Frustrating spins 1/2 on a 12-site fragment of the face-centred cubic lattice

All 12 sites have spin s = 1/2. H = Σ J Sᵢ·Sⱼ over 24 bonds:
J = 1 on 1–3, 1–4, 1–5, 2–3, 2–4, 2–6, 3–7, 4–8, 5–7, 5–8, 6–7, 6–8, 7–9, 7–11, 8–10, 8–12
J = x on 1–2, 3–5, 3–6, 4–5, 4–6, 5–6, 9–11, 10–12
As x rises from 0, bound the first point x* at which the ground state's total spin changes.

Bounds are rounded outwards (lower ones down, upper ones up), and the intercepts and slopes of the states' lines are rounded up. Percentages come from the printed bounds.

Write H = A + xB. For x ≤ 0, Lieb–Mattis applies to the sublattices {1,2,7,8} and {3,4,5,6,9,10,11,12}, of spins 4×1/2 = 2 and 8×1/2 = 4, so S = 2. Let E be the lowest energy with S = 2, and F that of the other 6 sectors. Certified diagonalization (<0.1 s) gives, at x = 0:
S | multiplets | energy ≥ | slope ⟨B⟩ ≤
0 | 132 | −5.158 | 1.774
1 | 297 | −5.455 | 1.824
2 | 275 | −5.722 | 1.846
3 | 154 | −4.427 | 1.894
4 | 54 | −2.399 | 1.940
5 | 11 | 0.515 | 1.986
The one sector left out has energy ≥ 3.999.

Split B into solvable pieces, with S(…) summing spins:
  0.5 S(3,4)·S(5,6) ≥ −0.5×1×(1 + 1) = −1
  0.25 S(3,5,6)² ≥ 0.25×(1/2)×(3/2) = 0.1875; likewise S(4,5,6)²
  S₁·S₂ ≥ −(1/2)×(1/2 + 1) = −0.75
  S₉·S₁₁ ≥ −(1/2)×(1/2 + 1) = −0.75; likewise S₁₀·S₁₂
Pairs in several pieces get their full J: 2×0.5 = 1 on 3–5, 5–6 (and pairs equivalent by symmetry). Subtract the squares' s(s+1) terms, 1.5×0.75 = 1.125. So B ≥ −1 + 2×0.1875 − 0.75 − 2×0.75 − 1.125 = −4. By Weyl, F ≥ −5.455 − 4x while E's state at x = 0 gives E ≤ −5.721 + 1.846x, so x* ≥ 0.266/5.846 ≥ 0.0455.

E and F are concave, so they lie above their chords and below their states' lines ⟨A⟩ + x⟨B⟩. The spin holds while one of E's lines is under F's chords, and has changed once one of F's lines is under E's chords. A coarse scan first finds the spin changed at x = 0.5, so start there.
x = 0.5: E ≥ −4.841 with line −5.655 + 1.631x, and F ≥ −4.946 (S = 0) with line −4.759 − 0.371x.
  −5.655 + 1.631x minus F's chord is −0.2 at 0 and 0.1065 at 0.5, so x* ≥ 0.5×0.2/0.3065 ≥ 0.32.
  −4.759 − 0.371x minus E's chord is 0.963 at 0 and −0.1035 at 0.5, so x* ≤ 0.5×0.963/1.0665 ≤ 0.46.
x = 0.4: E ≥ −5.008 with line −5.687 + 1.701x, and F ≥ −4.916 (S = 1) with line −5.192 + 0.693x.
  [0, 0.4] is safe: at worst, at 0.4, −5.006 < −4.916.
  −5.687 + 1.701x minus F's chord is −0.0906 at 0.4 and 0.1095 at 0.5, so x* ≥ 0.4 + 0.1×0.0906/0.2001 ≥ 0.4452.
  −4.759 − 0.371x minus E's chord is 0.1006 at 0.4 and −0.1035 at 0.5, so x* ≤ 0.4 + 0.1×0.1006/0.2041 ≤ 0.4493.
x = 0.451: E ≥ −4.9213 with line −5.6734 + 1.668x, and F ≥ −4.928 (S = 0) with line −4.7754 − 0.3381x.
  −5.6734 + 1.668x minus F's chord is −0.0902 at 0.4 and 0.006868 at 0.451, so x* ≥ 0.4 + 0.051×0.0902/0.097068 ≥ 0.4473.
  −4.7754 − 0.3381x minus E's chord is 0.09736 at 0.4 and −0.0065831 at 0.451, so x* ≤ 0.4 + 0.051×0.09736/0.1039431 ≤ 0.4478.

So 0.4473 ≤ x* ≤ 0.4478. The width is 0.11% of the lower end, and Weyl's bound reached 10% of that end. To first order in x, S = 0 would cross at (−5.158 + 5.722)/(1.846 − 1.774) ≈ 7.83. Classical spins start to cant near 0.500. Further diagonalization finds a ground state with S = 0 at x = 0.449, 0.5 and 1; S = 1 at x = 1.5, 2, 3, 5 and 10.